Covering a molecule with small reduced density matrices: 10 electrons in 8 orbitals of [CH₂=N···CH₃···H]⁻ with C1 1.88 Å from N and 1.48 Å from H9

The reacting complex [CH₂=N···CH₃···H]⁻, with C1 1.88 Å from N and 1.48 Å from H9, in a straight line. Bond lengths in Å: N–C6 1.25; C6–H8 1.08. We keep 10 electrons in 8 localized RHF/def2-SVP orbitals, and freeze the other 16. Filled in the mean field: 1 = σ(C1–N), 2 = σ(C6–H8), 3 = sp(N), 4 = π(N–C6), 5 = σ(C1–H9). Empty: 6 = π*(N–C6), 7 = σ*(N–C1–H9), 8 = σ*(C6–H8).

H = Σ h_pq E_pq + ½ Σ (pq|rs)(E_pq E_rs − δ_qr E_ps), where E_pq = a_p†a_q + b_p†b_q, and a and b annihilate up and down electrons. Our bounds are for this finite model, defined by these rounded integrals, with h_pq = h_qp, (pq|rs) = (qp|rs) = (rs|pq) and all others zero. Repulsion integrals under 12 were replaced by their mean field. All energies are in millihartree.
h11 = −3694, h22 = −3198, h33 = −3793, h44 = −3394, h55 = −2020, h66 = −3323, h77 = −2208, h88 = −2410, h12 = 122, h13 = −143, h15 = 94, h17 = −452, h18 = −82, h23 = −9, h25 = 7, h27 = −20, h28 = −320, h35 = 29, h37 = −94, h38 = 33, h46 = −383, h57 = −292, h78 = −82
(11|11) = 638, (11|22) = 264, (11|33) = 537, (11|44) = 426, (11|55) = 215, (11|66) = 484, (11|77) = 381, (11|88) = 291, (22|22) = 693, (22|33) = 264, (22|44) = 379, (22|55) = 119, (22|66) = 383, (22|77) = 164, (22|88) = 628, (33|33) = 736, (33|44) = 431, (33|55) = 171, (33|66) = 512, (33|77) = 299, (33|88) = 286, (44|44) = 481, (44|55) = 156, (44|66) = 499, (44|77) = 245, (44|88) = 396, (55|55) = 526, (55|66) = 161, (55|77) = 432, (55|88) = 125, (66|66) = 557, (66|77) = 269, (66|88) = 405, (77|77) = 532, (77|88) = 177, (88|88) = 625
(13|13) = 52, (14|14) = 18, (16|16) = 25, (17|17) = 78, (18|18) = 16, (24|24) = 18, (26|26) = 21, (28|28) = 148, (34|34) = 30, (36|36) = 56, (37|37) = 13, (46|46) = 148, (48|48) = 13, (57|57) = 108, (68|68) = 18
(11|12) = −12, (11|13) = 45, (11|17) = 106, (11|18) = 53, (11|28) = 43, (11|37) = 32, (11|46) = 126, (11|57) = 72, (11|78) = 26, (22|13) = −24, (22|17) = 39, (22|18) = −41, (22|23) = −15, (22|27) = 20, (22|46) = −98, (22|57) = 22, (33|17) = 118, (33|18) = 47, (33|28) = 34, (33|37) = 30, (33|38) = −33, (33|46) = 158, (33|57) = 51, (33|78) = 25, (44|12) = −19, (44|17) = 78, (44|28) = 77, (44|46) = 13, (44|57) = 39, (44|78) = 13, (55|13) = 15, (55|17) = −63, (55|28) = 12, (55|46) = 18, (55|57) = −62, (66|12) = −17, (66|17) = 100, (66|18) = 18, (66|28) = 83, (66|37) = 20, (66|46) = 51, (66|57) = 44, (66|78) = 18, (77|13) = 33, (77|15) = −29, (77|17) = −50, (77|18) = 27, (77|27) = −14, (77|28) = 22, (77|46) = 56, (77|57) = 58, (88|13) = −22, (88|17) = 45, (88|18) = −38, (88|27) = 17, (88|28) = 17, (88|38) = 13, (88|46) = −92, (88|57) = 25
(12|28) = −16, (13|37) = 22, (13|46) = 17, (14|16) = 19, (14|36) = 12, (15|17) = 15, (15|57) = −25, (16|36) = 18, (16|67) = 12, (17|18) = 14, (17|37) = 12, (17|46) = 40, (17|78) = 12, (18|46) = 34, (24|26) = −19, (24|48) = 13, (24|68) = −15, (26|48) = −14, (26|68) = 16, (28|46) = −34, (34|36) = 39, (37|46) = 14, (38|46) = −13, (46|57) = 13, (48|68) = −14

We want to raise a lower bound on the energy E of the lowest singlet by treating small clusters of orbitals exactly. Which clusters should they be, and how much does it matter that they agree where they overlap? The variational 2-RDM (two-electron reduced density matrix) lower bound, or bootstrap, is a semidefinite program. Its unknowns are the one- and two-body moments (expectation values), and it minimizes ⟨H⟩ under conditions that the true state meets. The moments that it finds, the minimizer, need not be those of any state. They can be taken real, and averaged over spin rotations and the changes of orbitals' signs that leave H unchanged. We start with the sum rules ⟨N⟩ = 10, ⟨E_pq N⟩ = 10⟨E_pq⟩ and ⟨S²⟩ = 0, and with ⟨O†O⟩ ≥ 0 for every O that removes two electrons (the P condition), adds two (Q) or moves one (G). At each step we try several further conditions, and keep the cheapest that gains at least three quarters as much as the best.

For orbital 1, say, α1 = a1†a1, β1 = b1†b1, α1′ = 1 − α1, n1 = E11, m1 = 2 − n1, and z1 projects on zero occupation. A configuration lists the number of electrons in each orbital. The upper bound comes from a truncated configuration-interaction (CI) trial state, here CISD (up to two electrons moved from 22222000), at −17577.519. Its main configurations, with their weights rounded down, are 22222000 94.5%, 22202200 2.7%, 22220020 0.77%, 20222002 0.61%, 12212110 0.26%, 02222020 0.21%. We build several such states with the help of full CI, which is affordable here, and pick one with a small error. Full CI also guides the search, by showing how much is left to gain. Numbers are computed in floating point unless they are called proved. Proved bounds are rounded outwards. Unproved energies and gains can be off by 1 in their last digit, as we round them so that they add up. Working uses the printed numbers, an expectation value given without working uses the unrounded moments, and a 0 may be a small number rounded.

Step 1. P, Q and G give −17588.456, which leaves a gap of 10.937. We show a few of the moments, rounded, in units of 10⁻⁴. We mostly pick ones that differ a lot from the trial state's, or that a test below depends on.
moment | meaning | trial state | minimizer
n6 | electrons in π*(N–C6) | 677 | 904
z2 | σ(C6–H8) empty | 62 | 88
m1n7 | holes in σ(C1–N) times electrons in σ*(N–C1–H9) | 119 | 340
m5n7 | holes in σ(C1–H9) times electrons in σ*(N–C1–H9) | 321 | 461
n6n7 | electrons in π*(N–C6) times electrons in σ*(N–C1–H9) | 33 | 349
E42E86 | electrons from σ(C6–H8) to π(N–C6) and from π*(N–C6) to σ*(C6–H8) | 174 | 272
E81E64 | electrons from σ(C1–N) to σ*(C6–H8) and from π(N–C6) to π*(N–C6) | −819 | −1415
Against the trial state, the minimizer changes the terms of H that move no electrons by +17.90. Among the others, it saves most on moving two electrons from σ(C1–N) and π(N–C6) to π*(N–C6) and σ*(C6–H8) (−4.05), then a pair from σ(C1–N) to σ*(N–C1–H9) (−3.89), then a pair from σ(C6–H8) to σ*(C6–H8) (−3.89).
With K = n6 + n7 + n8 electrons excited, ⟨K(K − 1)⟩/⟨K⟩ would be 1 for double excitations alone. It is 0.99 in the trial state and 1.90 in the minimizer, whose excitations come in larger bunches.

Erdahl's T1 condition is ⟨O†O + OO†⟩ ≥ 0 for any sum O of products of three annihilators. The three-body terms cancel. T2 is like T1, but for products of a creator followed by two annihilators. The negative eigenvalues of the whole T1 matrix, over spin orbitals, add up to −1535 in those units, with most weight on products of the orbitals 268 (15%), 168 (7%), 248 (7%) and 157 (6%). Those of T2 add up to −10862, led by 1†28 (2%), 2†18 (2%), 4†28 (2%) and 8†68 (2%).

To find the numbered tests, we scan thousands of simple inequalities at the minimizer, and pick a few that it breaks, favouring short ones with a large estimated gain.

(1) This tests the amplitude for moving two electrons from σ(C6–H8) and π*(N–C6) to π(N–C6) and σ*(C6–H8) with the T2 operators u = b2†a2a8, v = b2†a4a6 and w = b4†a2a6, writing (u,v) for ⟨u†v + vu†⟩.
(u,u) = ⟨α2β2′α8 + α2′β2α8′⟩ = ⟨α2′ − α2′β2′ − α2′α8 + β2′α8⟩ = 92 − 88 − 91 + 90 = 3
(v,v) = ⟨β2′α4α6 + β2α4′α6′⟩ = ⟨α4′ − β2′α4′ + β2′α6 − α4′α6⟩ = 370 − 37 + 57 − 370 = 20
(w,w) = ⟨α2β4′α6 + α2′β4α6′⟩ = ⟨α2′ − α2′β4′ − α2′α6 + β4′α6⟩ = 92 − 37 − 56 + 320 = 319
(u,v) = ⟨a2†a8†a6a4⟩ = 0
(u,w) = ⟨−a8†b4†b2a6⟩ = −73
(v,w) = ⟨−a4†b4†b2a2⟩ = −44
For O = 5u + v + w, (O,O) = 25(3) + 20 + 319 + 10(0) + 10(−73) + 2(−44) = −404, which is impossible. The trial state gives 66.

(2) X = α1′ + α3′ + α5′ − α7 takes integer values, so X(X − 1) ≥ 0.
⟨½X(X − 1)⟩ = ⟨α7 + α1′α3′ + α1′α5′ − α1′α7 + α3′α5′ − α3′α7 − α5′α7⟩ = 171 + 2 + 32 − 92 + 3 − 17 − 118 = −19, which is impossible. The trial state gives 0.1.

We can ask that a few orbitals have a positive reduced density matrix, with only the electron numbers and spins that the other orbitals can complete. Its higher moments are new unknowns, shared with any other condition on those orbitals.
A condition's cost is its number of Lagrange multipliers: one for an equation or inequality, and r(r + 1)/2 for each spin block with r rows, which makes 6304 for P, Q and G. Its least eigenvalue is that of its matrix at the current minimizer, in the moments' units, with a row for each distinct product of operators. Its gain is the rise in the bound when we add it and solve again. A density matrix has a row for each allowed state. Higher moments are chosen to make the least eigenvalue as large as possible, even where kept conditions share them.
We rank the small sets of orbitals by an estimate of their gain, and try the leading ones and a few others. Once we have kept two sets of four orbitals, we rank only sets of three, and try a set of four only if a test points to it or it was a runner-up in the last step.
condition | cost | least eigenvalue | gain
density matrix of {1,2,8} | 105 | −4.4 | 0.821
density matrix of {1,3,4} | 105 | −0.04 | 0.001
density matrix of {1,5,7} | 105 | −3.0 | 1.049
density matrix of {1,7,8} | 105 | −3.3 | 0.464
density matrix of {1,3,5,7} | 902 | −1.3 | 2.040
density matrix of {1,5,7,8} | 902 | −1.6 | 2.416
density matrix of {2,4,6,8} | 902 | −1.1 | 2.297
We keep the density matrix of {1,5,7,8}, and the gap falls to 8.521.

T2′ extends T2 by letting each of its two squares add its own single annihilators, on any of the same orbitals, to O. Braces limit O to some orbitals. Doublet or quartet limits O to that spin. An independent density matrix keeps its higher moments to itself, which matters only if it has two or more orbitals in common with another. Three-positivity is ⟨O†O⟩ ≥ 0 for every O with terms of degree one and three, with the three-body moments as new unknowns.
How much of that density matrix was needed? Each of these follows from it, and is tried in its place.
condition | cost | least eigenvalue | gain | part of its gain
T1 on {1,5,7,8} | 220 | −35 | 0.965 | 40%
quartet T2 on {1,5,7,8} | 300 | −32 | 1.009 | 42%
density matrices of {1,5,7}, {1,5,8}, {1,7,8} and {5,7,8} | 420 | −3.3 | 1.737 | 72%
independent density matrices of {1,5,7}, {1,5,8}, {1,7,8} and {5,7,8} | 420 | – | 1.630 | 67%
T2′ on {1,5,7,8} | 2928 | −84 | 1.970 | 82%
T1 on {1,5,7,8} plus T2′ on {1,5,7,8} | 3148 | – | 1.983 | 82%
three-positivity on {1,5,7,8} | 5732 | −61 | 2.344 | 97%

Step 2.
moment | meaning | trial state | minimizer
m1m2 | holes in σ(C1–N) times holes in σ(C6–H8) | 1 | 140
m2n6 | holes in σ(C6–H8) times electrons in π*(N–C6) | 18 | 204
m2n8 | holes in σ(C6–H8) times electrons in σ*(C6–H8) | 259 | 352
n6n7 | electrons in π*(N–C6) times electrons in σ*(N–C1–H9) | 33 | 285
E82² | a pair from σ(C6–H8) to σ*(C6–H8) | −1519 | −1773
⟨K(K − 1)⟩/⟨K⟩ is 1.60, against 0.99 in the trial state.

(3) X = α1′ + α3′ + β8 − β2′ takes integer values, so X(X − 1) ≥ 0.
⟨½X(X − 1)⟩ = ⟨β2′ − α1′β2′ + α1′α3′ + α1′β8 − β2′α3′ − β2′β8 + α3′β8⟩ = 90 − 34 + 2 + 22 − 15 − 89 + 4 = −20, which is impossible. The trial state gives 4.7.

(4) This tests the amplitude for moving two electrons from σ(C6–H8) and π*(N–C6) to π(N–C6) and σ*(C6–H8) with the T1 operators u = a2b6a8, v = a2b4a8 and w = a4a8b8.
(u,u) = ⟨α2β6α8 + α2′β6′α8′⟩ = ⟨α2′ − α2′β6 − α2′α8 + β6α8⟩ = 90 − 52 − 89 + 47 = −4, which is already impossible
(v,v) = ⟨α2β4α8 + α2′β4′α8′⟩ = ⟨α8 + α2′β4′ − α2′α8 − β4′α8⟩ = 107 + 27 − 89 − 30 = 15
(w,w) = ⟨α4α8β8 + α4′α8′β8′⟩ = ⟨α4′ − α4′α8 − α4′β8 + α8β8⟩ = 368 − 27 − 30 + 85 = 396
(u,v) = ⟨−b6†b4α2′ + b6†b4α8⟩ = −4 + 12 = 8
(u,w) = ⟨−a4†b8†b6a2⟩ = −67
(v,w) = ⟨−a4†b8†b4a2⟩ = 4
For O = 6u − 2v + w, (O,O) = 36(−4) + 4(15) + 396 − 24(8) + 12(−67) − 4(4) = −700, which is impossible. The trial state gives 249.

condition | cost | least eigenvalue | gain if independent | gain
density matrix of {1,2,8} | 105 | −2.8 | 0.573 | 0.615
density matrix of {2,3,8} | 105 | −1.6 | – | 0.462
density matrix of {2,6,8} | 105 | −1.7 | – | 0.906
density matrix of {3,5,6} | 105 | −0.08 | – | 0.002
density matrix of {1,2,3,8} | 902 | −0.96 | 1.333 | 1.365
density matrix of {2,4,6,8} | 902 | −0.98 | – | 2.323
We keep the density matrix of {2,4,6,8}, and the gap falls to 6.198.

Step 3.
moment | meaning | trial state | minimizer
m1m2 | holes in σ(C1–N) times holes in σ(C6–H8) | 1 | 111
m2n7 | holes in σ(C6–H8) times electrons in σ*(N–C1–H9) | 0 | 127
m2n8 | holes in σ(C6–H8) times electrons in σ*(C6–H8) | 259 | 310
n6n7 | electrons in π*(N–C6) times electrons in σ*(N–C1–H9) | 33 | 261
E64² | a pair from π(N–C6) to π*(N–C6) | −3249 | −3472
⟨K(K − 1)⟩/⟨K⟩ is 1.48, against 0.99 in the trial state.

The negative eigenvalues of T1 add up to −514, led by 168 (12%), 278 (10%), 268 (9%) and 166 (8%). Those of T2 add up to −4435, led by 2†16 (3%), 4†17 (2%), 4†16 (2%) and 1†28 (2%).

(5) This tests the amplitude for moving an electron from σ(C1–N) to sp(N) with the T2 operators u = a1†a2a8, v = a3†a2a8 and w = a3†a1a8.
(u,u) = ⟨α1′α2α8 + α1α2′α8′⟩ = ⟨α2′ − α1′α2′ + α1′α8 − α2′α8⟩ = 84 − 28 + 30 − 78 = 8
(v,v) = ⟨α2α3′α8 + α2′α3α8′⟩ = ⟨α2′ − α2′α3′ − α2′α8 + α3′α8⟩ = 84 − 3 − 78 + 6 = 9
(w,w) = ⟨α1α3′α8 + α1′α3α8′⟩ = ⟨α1′ − α1′α3′ − α1′α8 + α3′α8⟩ = 78 − 2 − 30 + 6 = 52
(u,v) = ⟨a3†a1α2′ − a3†a1α8⟩ = −7 − 7 = −14
(u,w) = 0
(v,w) = ⟨−a2†a1 + a2†a1α3′ + a2†a1α8⟩ = −(−12) + 1 + (−1) = 12
For O = 3u + 3v − w, (O,O) = 9(8) + 9(9) + 52 + 18(−14) − 6(0) − 6(12) = −119, which is impossible. The trial state gives 131.

condition | cost | least eigenvalue | gain if independent | gain
density matrix of {1,2,8} | 105 | −1.7 | 0.280 | 0.368
density matrix of {1,3,7} | 105 | −0.46 | 0.093 | 0.105
density matrix of {2,7,8} | 105 | −1.0 | 0.199 | 0.318
density matrix of {3,5,7} | 105 | −1.2 | 0.100 | 0.103
density matrix of {1,2,3,8} | 902 | −0.53 | 0.643 | 0.711
We keep the density matrix of {1,2,3,8}, and the gap falls to 5.487.

In one more step we solve with 5 conditions, but the one that we would keep narrows the gap by only 2%. We stop without it.

These three additions cost 2706. Leaving out each addition in turn would lose 2.207, 1.669 and 0.711. For comparison, P, Q and G would leave 5.873 with all of T1 at a cost of 15792, or 2.653 with all of T2′ at a cost of 164856.

For the conditions that we kept, the Lagrange multipliers write H as a constant plus terms with nonnegative expectation values (a sum-of-squares certificate, too long to print). Rounding them and the trial state, checking in exact arithmetic and rounding the result outwards proves −17583.008 ≤ E ≤ −17577.519.
Evaluating the certificate in the trial state shows where the remaining gap is, rounded so as to add up: 0.359 in P, 1.034 in Q, 2.717 in G, 0.609 in the density matrix of {1,5,7,8}, 0.418 in the density matrix of {2,4,6,8} and 0.350 in the density matrix of {1,2,3,8}. Full CI gives −17579.996, so 2.477 of the gap is the trial state's own error.